The critical coupling of a confined well on the line

A particle on the line is kept in |x| < 1, with ∂ψ/∂n = −ψ at |x| = 1. It has H = p² − λv, with ħ = 1 and v = (1 − 2x²)². Enclose the coupling λ₁ above which it has a negative level.

Bounds are rounded outwards (lower ones down, upper ones up), and β is rounded up. Gaps and percentages come from the rounded numbers as printed.

The lowest state f is even, so work on 0 < x < 1. The wall sets f′(1) = −f(1). Let G invert f ↦ −f″; here Gxⁿ = (n + 3 − xⁿ⁺²)/((n + 1)(n + 2)). Then 1/λ₁ is the top eigenvalue of the positive Birman–Schwinger operator K = Gv. The trace of K is (Gv)(0) = 3/2 − 5/3 + 14/15 = 23/30, so λ₁ ≥ 30/23 > 1.30434.

For f > 0 and g = Kf, −g″ = vf, so Barta's inequality and the Rayleigh quotient of g give inf f/g ≤ λ₁ ≤ ∫vfg/∫vg². Integrals use ∫xⁿ = 1/(n + 1) with the weight.

With f = 1, vf = 1 − 4x² + 4x⁴ and g = (1/30)h, where h = 23 − 15x² + 10x⁴ − 4x⁶.
  (23 − 15x² + 10x⁴ − 4x⁶)(f/g − 30/23) = 450x²/23 − 300x⁴/23 + 120x⁶/23 = (50/23)x²(x² − 3)² + 70x⁶/23 ≥ 0
  ∫vfh = 23 − 107/3 + 162/5 − 104/7 + 56/9 − 16/11 = 33416/3465
  ∫vh² = 529 − 2806/3 + 5561/5 − 5984/7 + 544 − 2896/11 + 1216/13 − 128/5 + 64/17 = 51929068/255255
So λ₁ ≥ 30/23 > 1.30434 and λ₁ ≤ 30·(33416/3465)/(51929068/255255) < 1.42212.

By the trace, K's other eigenvalues are at most 23/30 − 12982267/18462340 ≤ 0.064 = β. This f has ∫vf² = 1 − 4/3 + 4/5 = 7/15, and Temple's inequality for K gives λ₁ ≥ (∫vfg − β∫vf²)/(∫vg² − β∫vfg) = (16708/51975 − 0.064·(7/15))/(12982267/57432375 − 0.064·(16708/51975)) > 1.41915.

So 1.41915 ≤ λ₁ ≤ 1.42212, a gap of 0.21% of λ₁ itself. Numerically (uncertified) λ₁ ≈ 1.420594. On the same scale the lower bounds 1.30434, 1.30434 and 1.41915 miss it by 8.2%, 8.2% and 0.10%, and the upper by 0.11%.